Barta's bound for the Heisenberg model on a 9-site fragment of the square lattice

For 9 spins 1/2, H = Σ Sᵢ·Sⱼ over 11 bonds: 1–2, 1–3, 2–4, 3–4, 3–5, 4–6, 5–6, 5–8, 6–7, 6–9, 8–9. Bound the lowest energy E with total Sᶻ = 1/2, and the step from E to the lowest energy with Sᶻ = 3/2.

Bounds are rounded outwards (lower ones down, upper ones up) unless marked “about”. Errors and the step's range come from the printed bounds.

Rotating the sublattice {2,3,6,8} by π about z (Marshall) makes every exchange element −1/2, so E ≥ min Hψ/ψ for any ψ > 0 on the 126 configurations with 4 spins down. By Lieb–Mattis the ground state has spin (5 − 4)/2 = 1/2, so E is its energy. If a counts antiparallel bonds, ψ = 1 has Hψ/ψ = 2.75 − a. As a is at most 11 and averages 11×2×4×5/(9×8) = 55/9, −8.25 ≤ E ≤ −3.361.

Take ψ = tᵃ with t = 1.32. Exchanging an antiparallel bond's spins adds −½t^(the change in a) to the diagonal energy. The worst configuration at each a:
a | configurations | down spins of the worst | Hψ/ψ
11 | 1 | {2,3,6,8} | −2.75 − ½(2t⁻² + 4t⁻³ + 3t⁻⁴ + 2t⁻⁵) ≥ −4.938
10 | 1 | {1,4,5,9} | −2.25 − ½(3t⁻² + 5t⁻³ + 2t⁻⁴) ≥ −4.528
9 | 5 | {1,4,6,8} | −1.75 − ½(1 + 5t⁻¹ + 3t⁻²) ≥ −5.005
8 | 15 | {1,4,5,6} | −1.25 − ½(t² + 2t + t⁻¹ + 3t⁻² + t⁻³) ≥ −4.899
7 | 22 | {1,4,6,9} | −0.75 − ½(t³ + t² + t + 1 + 2t⁻¹ + t⁻²) ≥ −4.976
6 | 38 | {3,4,6,9} | −0.25 − ½(t³ + t² + 3t + 1) ≥ −4.752
5 | 30 | {2,4,6,9} | 0.25 − ½(t⁴ + t³ + 2t² + t) ≥ −4.821
4 | 11 | {1,3,5,8} | 0.75 − ½(t⁵ + t⁴ + 2t²) ≥ −4.515
3 | 2 | {5,6,8,9} | 1.25 − ½(t⁴ + t³ + t) ≥ −2.078
2 | 1 | {1,2,3,4} | 1.75 − ½(t⁵ + t⁴) ≥ −1.772
So E ≥ −5.005. Raising t worsens the row a = 7, and lowering it a = 9. Numerically, those values of a hold 16% and 17% of the true state's weight.

For comparison, H is the sum of the stars of 2, 3 and 4 bonds around {2,3,6,8}, with the minima −(2 + 2)/4, −(3 + 2)/4 and −(4 + 2)/4, so E ≥ −2×1 − 1.25 − 1.5 = −4.75.

The eigenvector certifies −4.48565 ≤ E ≤ −4.48564. Barta's and Rayleigh's bounds, each optimized, with parameters counted after symmetry and errors relative to that upper end:
  tᵃ (1 parameter): −4.992 (11%) and −4.256 (5.1%)
  a factor per bond and site (19 parameters): −4.683 (4.4%) and −4.400 (1.9%)
  + pairs at distance 2 (32 parameters): −4.609 (2.8%) and −4.4774 (0.18%)
  + all pairs (35 parameters): −4.588 (2.3%) and −4.4786 (0.16%)
Rayleigh's best t is about 1.445, and at its unrounded value Barta's bound is about −6.7.

With 3 spins down, such functions give [−3.709, −3.5956]. So by them alone the step lies between −3.709 + 4.4786 = 0.7696 and −3.5956 + 4.588 = 0.9924. That sector's eigenvector certifies [−3.60343, −3.60342], and the two eigenvectors narrow the difference to [0.88221, 0.88223].